Glauber dynamics of the Ising antiferromagnet in a field on the triangular lattice with a site on every edge

Every site of the triangular lattice with a site on every edge (each corner site has 6 neighbours; each edge site has 2 neighbours) has a spin + or −. A configuration's weight has a factor 3/5 per bond with equal spins and 3 per +. At rate 1 each site is redrawn given the rest. Bound the generator's least nonzero decay rate Δ, for all large periodic systems whose sides are multiples of 6 cells.

All bounds and ranges are rounded outwards (lower limits down, upper ones up). The percentage width comes from the printed bounds.

Dobrushin's bound. A one-site difference between two coupled copies heals at rate 1. It spreads to a neighbour no faster than its influence, the total variation by which it changes that neighbour's law. So Δ ≥ 1 − Σ influence. Throughout, outside neighbours are treated as independent, even if shared or adjacent, which only adds cases. A site's law, as one neighbour (the partner) changes, with one row for each value of its odds:
other neighbours | odds +:− without the partner | P(+) if the partner is +, − | influence (decimals rounded up)
corner site:
+++++ | 729:3125 | 2187/17812, 243/868 | 0.1572
++++− | 81:125 | 243/868, 27/52 | 675/2821
+++−− | 9:5 | 27/52, 3/4 | 3/13
++−−− | 5:1 | 3/4, 25/28 | 1/7
+−−−− | 125:9 | 25/28, 625/652 | 75/1141
−−−−− | 3125:81 | 625/652, 15625/15868 | 0.0261
edge site:
+ | 9:5 | 27/52, 3/4 | 3/13
− | 5:1 | 3/4, 25/28 | 1/7
With the largest influences rounded up, weighting corner and edge sites 12:7 multiplies each term by the neighbour's weight over the site's, and 1 − max((7/2)·3/13, (24/7)·0.2393) gives Δ ≥ 0.179.

Pairs. Minus the generator is a sum H of projectors hₓ = 1 − (conditional average over site x), which commute unless adjacent, so H² ≥ H + Σ{h,h′} over bonds. Also {h,h′} ≥ −c(th + h′/t) for any t > 0, with c the two sites' maximal correlation given the rest. The largest distinct values:
their odds without each other | joint weights | c²
729:3125, 9:5 | [[6561,6075], [46875,15625]] | 0.0363
729:3125, 5:1 | [[2187,729], [15625,1875]] | 0.0225
81:125, 9:5 | [[729,675], [1875,625]] | 810000²/(1404·2500·2604·1300) = 0.0552
81:125, 5:1 | [[243,81], [625,75]] | 32400²/(324·700·868·156) = 0.0342
9:5, 9:5 | [[81,75], [75,25]] | 3600²/(156·100·156·100) = 9/169
9:5, 5:1 | [[27,9], [25,3]] | 144²/(36·28·52·12) = 3/91
So c ≤ 0.235. Then weighting corner and edge sites 7:4 multiplies each term by the neighbour's weight over the site's, and 1 − max((24/7)·0.235, (7/2)·0.235) gives Δ ≥ 0.1775.

The coefficient of h may depend on the other sites, which h leaves alone. An exact check shows {h,h′} + ah + a′h′ ≥ 0 with these a, listed by the site's odds without its partner, for partner +, −:
corner site: 729:3125 → 0.119, 0.032; 81:125 → 0.137, 0.118; 9:5 → 0.12, 0.165; 5:1 → 0.074, 0.165; 125:9 → 0.028, 0.142; 3125:81 → 0.005, 0.119
edge site: 9:5 → 0.356, 0.487; 5:1 → 0.226, 0.356
Over its bonds, a site's a add up, for example, to 6·0.119 = 0.714 amid ++++++ (corner); 0.032 + 5·0.137 = 0.717 amid +++++− (corner); 2·0.118 + 4·0.12 = 0.716 amid ++++−− (corner); 3·0.165 + 3·0.074 = 0.717 amid +++−−− (corner); 2·0.356 = 0.712 amid ++ (edge); 0.487 + 0.226 = 0.713 amid +− (edge); 2·0.356 = 0.712 amid −− (edge). The largest possible sum is 0.717, so Δ ≥ 0.283.

Clusters. A semidefinite program shares the products in H² among the bonds and the connected sets of k sites, so that each set's Σb{h,h′} + Σah is ≥ 0 for every boundary. Then Δ ≥ 1 − Σa, summed over the sets that contain a site.
k | shapes | boundary cases | Δ ≥ (each a constant) | Δ ≥ (each a depends on the neighbours) | unknowns in the latter | seconds
2 | 1 | 12 | 0.185 | 0.288 | 16 | 0.02
3 | 2 | 48 | 0.265 | 0.313 | 54 | 0.1
4 | 2 | 88 | 0.275 | 0.319 | 84 | 0.7
5 | 4 | 259 | 0.283 | 0.324 | 158 | 8
Without the positive products of non-neighbours, k = 5 gives 0.300.

Upper bound. Δ ≤ ⟨H²⟩/⟨H⟩ for any test function. Take Σεₓuₓ, with u = 1, −1 on +, − and ε alternating in sign, of size 2:1 on corner and edge sites. With dₓ = hₓuₓ, the ratio is 1 + 2Σ_bonds Re(ε*ε′)⟨dd′⟩/Σ_sites |ε|²⟨d²⟩. Each average lies between its extremes over all boundary conditions of a surrounding patch:
patch | ⟨d²⟩ corner | ⟨d²⟩ edge | ⟨dd′⟩ | Δ ≤
8 sites (0.02 s) | 0.679 to 0.75 | 0.538 to 0.88 | 0.106 to 0.171 | 0.549
10 sites (0.03 s) | 0.689 to 0.75 | 0.556 to 0.855 | 0.109 to 0.166 | 0.530
14 sites (0.04 s) | 0.704 to 0.748 | 0.594 to 0.74 | 0.117 to 0.142 | 0.462
20 sites (0.6 s) | 0.712 to 0.745 | 0.611 to 0.736 | 0.121 to 0.141 | 0.441
Per cell, the last is 1 + (−24·0.121)/(4·0.745 + 3·0.736). So 0.324 ≤ Δ ≤ 0.441, a width of 27% of the upper bound.